11 repelling beads joined by 14 springs into two beads bridged by strands of 2, 2, 2, 3 and 5 springs

Classical beads a to k move in a plane. Each of the springs ab, ag, bc, be, bf, bk, cd, de, df, dg, dh, hi, ij, jk has the energy r²/2, and each of the 55 pairs of beads adds 1/r, r being their distance. Springs can cross. Enclose the lowest energy E₀.

Bounds are rounded outwards (lower ones down, upper ones up), the best c down, and energies in other dimensions up. Unless stated otherwise, gaps come from the printed bounds.

For any w > 0, 1/r ≥ m(w) − wr²/2 with m = (3/2)w^(1/3), and equality at w = 1/r³. Giving each pair a weight w leaves Σ m(w) plus a quadratic form in the positions, with the matrix Ω = L − L(w), where L is the springs' graph Laplacian and L(w) that of the weights. So Ω ⪰ 0 proves E₀ ≥ Σ m(w).

Equal weights. The degrees are 2, 5, 2, 5, 2, 2, 2, 2, 2, 2, 2, and det(λ − L) = λ(λ − 2)²(λ⁴ − 11λ³ + 34λ² − 36λ + 11)(λ⁴ − 13λ³ + 58λ² − 104λ + 61). Its lowest nonzero root, 0.52, must cover the eigenvalue 11w of L(w), so w = 0.04727 (rounded down) and E₀ ≥ 29.82.

Paths. There are 14, 24, 15, 2 pairs at graph distances D = 1, 2, 3, 4. Try w = c/D³. By Cauchy–Schwarz a pair's r² is at most D times the sum of r² along a shortest path, so it loads each spring there by c/D², shared equally among such paths. The loads, divided by c, are
bk dh: 1 + 5/4 + 7/9 + 1/16 = 3.0903
ab dg: 1 + 5/4 + 2/9 + 1/16 = 2.5347
hi jk: 1 + 2/4 + 6/9 + 1/16 = 2.2292
bc be bf cd de df: 1 + (10/3)/4 + (5/3)/9 = 2.0185
ij: 1 + 2/4 + 3/9 + 1/16 = 1.8958
ag: 1 + 2/4 + 2/9 + 1/16 = 1.7847
Loads up to 1 keep Ω ⪰ 0, so c ≈ 0.3236. The unrounded c gives m ≈ 1.0298, 0.5149, 0.3433, 0.2575 and E₀ ≥ 32.43. Testing Ω directly allows c = 0.4531, for 36.29.

Free weights. E is convex in the Gram matrix of the beads, so its minimum in 10 dimensions is easy to find, and its unrounded distances give the best w, here rounded down.
pairs | D | r | w | m | r in 2D
ab dg | 1 | 1.492 | 0.301 | 1.0053 | 1.45–1.98
ag | 1 | 1.197 | 0.583 | 1.2531 | 1.20
bc be bf cd de df | 1 | 1.292 | 0.463 | 1.1604 | 0.90–2.00
bk dh | 1 | 1.674 | 0.213 | 0.8958 | 1.73–1.74
hi jk | 1 | 1.347 | 0.408 | 1.1125 | 1.38–1.39
ij | 1 | 1.269 | 0.489 | 1.1818 | 1.31
ac ae af cg eg fg | 2 | 2.054 | 0.115 | 0.7294 | 1.18–2.48
ad bg | 2 | 1.986 | 0.127 | 0.7540 | 1.82–2.51
ak gh | 2 | 2.848 | 0.0432 | 0.5263 | 3.00–3.70
bd | 2 | 1.438 | 0.336 | 1.0428 | 1.58
bj di | 2 | 2.786 | 0.0462 | 0.5382 | 2.84–2.85
ce cf ef | 2 | 1.665 | 0.216 | 0.9000 | 1.14–1.92
ch ck eh ek fh fk | 2 | 2.453 | 0.0677 | 0.6113 | 1.61–3.45
hj ik | 2 | 2.234 | 0.0896 | 0.6712 | 2.33–2.34
ah gk | 3 | 3.332 | 0.027 | 0.4500 | 3.56–4.02
aj gi | 3 | 3.894 | 0.0169 | 0.3849 | 4.25–4.64
bh dk | 3 | 2.530 | 0.0617 | 0.5927 | 2.69–2.71
bi dj | 3 | 3.096 | 0.0336 | 0.4840 | 3.18–3.19
ci cj ei ej fi fj | 3 | 3.267 | 0.0286 | 0.4587 | 2.19–4.07
hk | 3 | 2.502 | 0.0638 | 0.5994 | 2.70
ai gj | 4 | 4.084 | 0.0146 | 0.3666 | 4.59–4.64
Ω has the diagonal 0.542, 2.493, 0.219, 2.493, 0.219, 0.219, 0.542, 0.891, 0.816, 0.816, 0.891, and exact elimination finds only the positive pivots 0.542, 1.59, 0.100, 0.354, 0.006, 0.005, 0.007, 0.175, 0.008, 0.008. So E₀ ≥ 40.09. Weights of 14 digits (0.01 s) give 40.12, and with the best of 150 descents in 2D,
40.12 ≤ E₀ ≤ 42.17.

Relative to the upper bound, the gap is 29% with equal weights, 23% with paths, 14% with the best c and 4.9% with free weights. The relaxed optimum spans 5 dimensions (numerically), with Σx² = 19.4, 5.69, 2.71, 1.39, 1.39 along its principal axes. The trial has Σx² = 25.7, 8.39. Of the gap, from unrounded values, 3.8% is the quadratic form Ω, and the tangents lose 96.2%, led by the rows of bc (32.3%), ac (20.3%) and ch (13.4%). The best energies found in 1D (55.48) and in 3D (40.63) obey the same bound.